Temple and Schur bounds for Fe₄ as a square

All 4 sites are Fe³⁺ (s = 5/2). H = Σ J Sᵢ·Sⱼ over 4 bonds (model values, cm⁻¹):
J = 60 on 1–2, 1–4, 3–4
J = 50 on 2–3
Bound E(S), the lowest energy of total spin S, and find the ground state's spin.

Bounds are rounded outwards (lower ones down, upper ones up), and the squared elements w and the terms of Schur's sum are rounded up. Errors and differences come from the printed numbers.

With S(…) summing spins, H is H₀ = 60 S(1,3)·S(2,4) plus V = −10 S₂·S₃. If S(1,3) and S(2,4) have spins a and b, H₀ has Kambe's levels ε = −30 a(a+1) − 30 b(b+1) + 30 S(S+1). Also −10 S₂·S₃ ≥ −10×(5/2)×(5/2) = −62.5.

By Weyl, a sector's nth level is at least its nth ε − 62.5; ρ is this bound for n = 2. Its first Kambe state has ⟨H⟩ = η ≥ E, where each bond of V adds J × projection factors × the dot product of the groups it joins. V's squared elements w to other states follow from 6j symbols, and only nonzero ones are listed. Temple gives E ≥ η − Σw/(ρ − η) if η < ρ. The Schur complement gives E ≥ L if L < ρ and Σ w/(ε − 62.5 − L) ≤ η − L.

S = 0, 6 multiplets: (a, b) = (5, 5) at ε = −1800, (4, 4) at −1200, (3, 3) at −720, (2, 2) at −360, …
  η = −1800 − 10×(1/2)×(1/2)×(−30) = −1725, and ρ = −1262.5.
  To (4, 4) at −1200: w = 10²×275/144 < 191
  Temple: E ≥ −1725 − 191/462.5 ≥ −1725.413.
  Schur: L = −1725.413 works, as 191/462.913 ≤ 0.4127 ≤ 0.413.

S = 1, 15 multiplets: (a, b) = (5, 5) at ε = −1740, (4, 5) at −1440, (5, 4) at −1440, (4, 4) at −1140, …
  η = −1740 − 10×(1/2)×(1/2)×(−29) = −1667.5, and ρ = −1502.5.
  To (4, 5) at −1440: w = 10²×3/8 = 37.5
  To (5, 4) at −1440: w = 10²×3/8 = 37.5
  To (4, 4) at −1140: w = 10²×11/6 < 183.34
  Temple: E ≥ −1667.5 − 258.34/165 ≥ −1669.066.
  Schur: L = −1668.346 works, as 37.5/165.846 + 37.5/165.846 + 183.34/465.846 ≤ 0.22612 + 0.22612 + 0.39357 = 0.84581 ≤ 0.846.

S = 2, 21 multiplets: (a, b) = (5, 5) at ε = −1620, (4, 5) at −1320, (5, 4) at −1320, (3, 5) at −1080, …
  η = −1620 − 10×(1/2)×(1/2)×(−27) = −1552.5, and ρ = −1382.5.
  To (4, 5) at −1320: w = 10²×13/12 < 108.34
  To (5, 4) at −1320: w = 10²×13/12 < 108.34
  To (4, 4) at −1020: w = 10²×91/54 < 168.52
  Temple: E ≥ −1552.5 − 385.2/170 ≥ −1554.766.
  Schur: L = −1554.12 works, as 108.34/171.62 + 108.34/171.62 + 168.52/471.62 ≤ 0.63128 + 0.63128 + 0.35733 = 1.61989 ≤ 1.62.

Diagonalization certifies −1725.33229 ≤ E(0) ≤ −1725.33228. Errors from that upper end, relative to η − E ≈ −1725 + 1725.33228 = 0.33228, with Schur and Ritz keeping the lowest Kambe states exactly:
  Weyl: ≥ −1862.5 (41281%)
  Temple: ≥ −1725.413 (24%)
  1 state: ≥ −1725.413 (24%), ≤ −1725 (100%)
  2 states: ≥ −1725.33233 (0.015%), ≤ −1725.33193 (0.11%)
Second-order perturbation theory, −1725 − 191/600 ≈ −1725.318, is too high by 4.3% of η − E.

For other spins Weyl gives E(3) ≥ −1502.5 from (5, 5), E(4) ≥ −1262.5 from (5, 5), E(5) ≥ −962.5 from (5, 5), and no less for the rest. So S = 0 is lowest, by between −1668.346 + 1725.33228 = 56.98628 and −1667.5 + 1725.33229 = 57.83229 cm⁻¹.